A Delsarte–Yudin test of the axes through a cyclic code of length 39 and dimension 5 over GF(3) as a ground state of 1/(r² + 1) on ℝP⁷⁷

N = 243 undirected axes in ℝ⁷⁸ act as classical particles. Two at an angle θ have the distance r = sin θ. The energy E sums 1/(r² + 1) over all 29403 pairs, and E₀ is its minimum. The candidate is the axes through the sequences of length 39 over GF(3) that obey the linear recurrence with characteristic polynomial z⁵ + 2z⁴ + z² + 2, with each symbol replaced by a vertex of an equilateral triangle centred at 0 and the whole vector normalized.

Bounds are rounded outwards (lower ones down, upper ones up). Unlike other decimals, differences from a bound (also as percentages) use its printed value.

Words that differ in w places have the inner product 1 − (1/26)w. The code is linear, and listing it gives each word's partners as 26 at w = 21, 162 at w = 26, 26 at w = 27, 26 at w = 30, 2 at w = 39. For axes these inner products are squared.

With t = cos²θ, a pair has f(t) = 1/(2 − t). The zonal polynomials of ℝP⁷⁷ are P₁ = (78t − 1)/77, P₂ = (6560t² − 480t + 3)/6083, P₃ = (197456t³ − 34440t² + 1230t − 5)/164241, … Decimals are calculated from unrounded values, and then rounded.
t | partners n | f | P₁ | P₂ | P₃
0 | 162 | 1/2 | −1/77 | 3/6083 | −5/164241
1/676 | 26 | 676/1351 | −23/2002 | 5983/15794233 | −1.9820×10⁻⁵
4/169 | 26 | 169/334 | 1/91 | −0.00077034 | 4.5282×10⁻⁵
25/676 | 26 | 676/1327 | 7/286 | −0.00095010 | 2.0533×10⁻⁵
1/4 | 2 | 4/7 | 37/154 | 293/6083 | 183/24332
So E/N = ½ Σ n f = 60.77654. The candidate's structure factors S_k = 1 + Σ n P_k are S₁ = 0, S₂ = 1.1413, S₃ = 1.0113, so it's a 1-design. Any configuration's S_k are sums of squares, and for h = Σ c_k P_k,
2E/N = 243c₀ − h(1) + Σ n (f − h) + Σ_(k≥1) c_k S_k.
A bound needs h ≤ f and c₁, c₂, … ≥ 0.

With S₁ = 0 the 242 partners have the mean t = 5/572, so Jensen's inequality suggests a tangent nearby. At t = 1/100, f = 100/199 and f′ = 10000/39601, so the tangent is h = 0.5032248 + 0.2492815 P₁. The slack f − h = (10000/39601)(t − 1/100)²/(2 − t) is nonnegative on [0, 1). Hence E₀/N ≥ (243c₀ − h(1))/2 ≈ (243 × 0.5032248 − 29800/39601)/2, and
60.7655 ≤ E₀/N ≤ 60.7766.

These bounds differ by 0.0111, which is 9.3% of the 0.119 saved over random positions. Of the slack, 9.3% comes from t = 0, 1.1% from t = 1/676, 2.8% from t = 4/169, 11.1% from t = 25/676 and 75.7% from t = 1/4.